Exactly solvable pieces for the spin-2 Heisenberg model on the frustrated bilayer honeycomb lattice, J = (1/4, 1, 2/3)

Spins 2 sit on the infinite frustrated bilayer honeycomb lattice. Its 2D cell has four sites (A1 to A4), and A4(−1,0) is A4 shifted by (−1,0) cells. Each cell's 14 bonds form three symmetry classes:
class 1, J₁ = 1/4: A1–A4, A1–A4(−1,0), A1–A4(0,−1), A2–A3, A2–A3(1,0), A2–A3(0,1) (in a layer, making separate nets)
class 2, J₂ = 1: A1–A3, A2–A4 (rungs, making dimers)
class 3, J₃ = 2/3: A1–A2, A1–A2(−1,0), A1–A2(0,−1), A3–A4, A3–A4(−1,0), A3–A4(0,−1) (diagonals between the layers, making separate nets)
H = Σ J Sᵢ·Sⱼ counts each bond once, with ħ = 1. Bound the ground-state energy per site, e.

Decimal bounds are rounded outwards (lower ones down, upper ones up). Gaps and percentages come from the printed numbers.

Let cₖ be the mean of ⟨S·S⟩ over class k. The classes have 3/2, 1/2 and 3/2 bonds per site, so e = (3/8)c₁ + (1/2)c₂ + c₃. An operator inequality on a small piece, averaged over its symmetry copies, constrains c₁, c₂ and c₃ in any state. Minimizing e under such constraints gives a lower bound. A piece's sites are numbered as listed, and a sum of spins shares its letter with its quantum number.

Single bonds allow −6 ≤ c₁, c₂, c₃ ≤ 4, so e ≥ −45/4, with the optimum c = (−6, −6, −6).

Stars.
(a) On the three-arm star {A1, A3, A4, A4(−1,0)}, K = S₂+S₃+S₄ and T = S₁+K give S₁·K = (1/2)T(T+1) − (1/2)K(K+1) − 3, with minimum −14 at (K, T) = (6, 4) (next −12 at (5, 3), then −10 at (4, 2)). Its bonds 1–3, 1–4 (class 1) and 1–2 (class 2) give 2c₁ + c₂ ≥ −14, which the last optimum's −18 violates.
(b) On the four-arm star {A1, A2, A3, A2(−1,0), A2(0,−1)}, K = S₂+S₃+S₄+S₅ and T = S₁+K give S₁·K = (1/2)T(T+1) − (1/2)K(K+1) − 3, with minimum −18 at (K, T) = (8, 6) (next −16 at (7, 5), then −14 at (6, 4)). Its bonds 1–3 (class 2) and 1–2, 1–4, 1–5 (class 3) give c₂ + 3c₃ ≥ −18, which the last optimum's −24 violates.
(c) The four-arm star {A1, A3, A4, A4(−1,0), A4(0,−1)} has the levels of (b). Its bonds 1–3, 1–4, 1–5 (class 1) and 1–2 (class 2) give 3c₁ + c₂ ≥ −18, which the last optimum's −24 violates.
By (a), (b) and (c), e = (1/8)(2c₁ + c₂) + (1/3)(c₂ + 3c₃) + (1/24)(3c₁ + c₂) ≥ −7/4 − 6 − 3/4 = −17/2, now at c = (−4, −6, −4).

Simplices.
(d) On the tetrahedron {A1, A2, A3, A4}, T = S₁+S₂+S₃+S₄ gives S₁·S₂ + S₁·S₃ + S₁·S₄ + S₂·S₃ + S₂·S₄ + S₃·S₄ = (1/2)T(T+1) − 12, with minimum −12 at T = 0 (next −11 at 1, then −9 at 2). Its bonds 1–4, 2–3 (class 1), 1–3, 2–4 (class 2) and 1–2, 3–4 (class 3) give 2c₁ + 2c₂ + 2c₃ ≥ −12, which the last optimum's −28 violates.
The new optimum also rests on a piece of an earlier kind.
(e) The three-arm star {A1, A2, A2(−1,0), A2(0,−1)} has the levels of (a). Its three bonds of class 3 give 3c₃ ≥ −14, which the last optimum's −12 satisfies.
By (e), (b) and (d), e = (1/12)(3c₃) + (1/8)(c₂ + 3c₃) + (3/16)(2c₁ + 2c₂ + 2c₃) ≥ −7/6 − 9/4 − 9/4 = −17/3, now at c = (8/3, −4, −14/3).

Complete multipartite pieces gain nothing, as c = (8/3, −4, −14/3) still satisfies all 3 inequalities kept for these pieces, which aren't listed here.

Pieces with weighted inner bonds.
(f) On the 5-site piece {A1, A2, A2(−1,0), A3, A2(0,−1)}, K = S₄+S₅, L = S₂+S₃+K and T = S₁+L give 2S₁·L + S₄·S₅ = T(T+1) − L(L+1) + (1/2)K(K+1) − 12, with minimum −32 at (K, L, T) = (3, 7, 5) and (4, 8, 6) (next −31 at (2, 6, 4)). Its bonds 4–5 (class 1), 1–4 (class 2) and 1–2, 1–3, 1–5 (class 3), counted with their weights, give c₁ + 2c₂ + 6c₃ ≥ −32, which the last optimum's −100/3 violates.
By (d) and (f), e = (1/8)(2c₁ + 2c₂ + 2c₃) + (1/8)(c₁ + 2c₂ + 6c₃) ≥ −3/2 − 4 = −11/2, now at c = (4, −6, −4).

Trial states give upper bounds.
Put A2 and A3 down and A1 and A4 up in every cell. Then 0 of 6, 2 of 2 and 6 of 6 bonds are antiparallel, so c = (4, −4, −4) and e ≤ −9/2 = −4.5.
On each antiparallel bond, with i up and j down, now apply exp(−2iθ SˣᵢSʸⱼ), and write s = sin θ, u = cos θ. These gates commute, and a partner of spin S shortens a site's mean spin by u^(2S). Summing 2S over a site's partners gives m = 16. With g = uᵐ⁻¹, a gated bond's ⟨S·S⟩ is multiplied by gᵢgⱼ + s(gᵢ + gⱼ), and any other's by u^(2S) for each partner that its ends don't share:
  c₁ = 4u¹⁶
  c₂ = −4u³⁰ − 8su¹⁵
  c₃ = −4u³⁰ − 8su¹⁵
At s = 0.07, c ≈ (3.84586, −4.25562, −4.25562) and e ≤ −4.9412.

Each row keeps the pieces above it, except in the last column. Gaps run from the exact fractions above to the −4.9412 of the gated state, relative to its magnitude.
pieces added | inequalities kept for these pieces (the strongest for each left side) | e ≥ | gap | e ≥ from these and single bonds
single bonds | 6 | −11.2500 | 128% | −11.2500
stars | 17 | −8.5000 | 72% | −8.5000
simplices | 1 | −5.6667 | 15% | −6.5000
complete multipartite pieces | 3 | −5.6667 | 15% | −9.0000
pieces with weighted inner bonds | 330 | −5.5000 | 11% | −5.5000
The last column also rests on:
  2c₂ + 2c₃ ≥ −20, from equal weights on the square {A1, A4, A2, A3} (opposite corners first)
  6c₁ + 6c₃ ≥ −52, from equal weights on the complete bipartite graph of 2 + 6 sites {A1, A3, A2, A4, A2(−1,0), A2(0,−1), A4(−1,0), A4(0,−1)}
  5c₁ + 5c₂ + 5c₃ ≥ −30, from weights 3 (2–3, 2–4, 3–4) and 2 (1–2, 1–3, 1–4) on the tetrahedron {A1, A2, A3, A4}
  for simplices, e = (1/8)(−c₁) + (1/2)c₃ + (1/4)(2c₁ + 2c₂ + 2c₃) ≥ −1/2 − 3 − 3 = −13/2
  for complete multipartite pieces, e = (1/8)c₃ + (1/4)(2c₂ + 2c₃) + (1/16)(6c₁ + 6c₃) ≥ −3/4 − 5 − 13/4 = −9
  for pieces with weighted inner bonds, e = (1/20)(5c₁ + 5c₂ + 5c₃) + (1/8)(c₁ + 2c₂ + 6c₃) ≥ −3/2 − 4 = −11/2
Of the inequalities kept in all rows together, 342 aren't printed above, as no bound in the table needs them.

So −5.5000 ≤ e ≤ −4.9412. The gated state leaves slack 2.6692 in (d) and 1.8009 in (f). Multiplied by 1/8 and 1/8, that is 60% and 40% of the gap of 0.5588. With e ≤ −4.9412, single bonds and the lettered inequalities force c₁ ≥ −3.138; c₂ ≤ 1.804; −4.667 ≤ c₃ ≤ −3.105.

Varying J₃ alone also uses:
  3c₁ + 4c₂ + 12c₃ ≥ −60, from weights 4 (1–2, 1–3, 1–4, 1–5) and 1 (2–3, 2–4, 2–5) on the 5-site piece {A1, A3, A2, A2(−1,0), A2(0,−1)}
The bound is then a broken line:
J₃ | optimal c | e ≥
0 to 1/4 | (−4, −6, 4) | −9/2 + 6J₃
1/4 to 1 | (4, −6, −4) | −3/2 − 6J₃
1 to 2 | (4/3, −2, −14/3) | −1/2 − 7J₃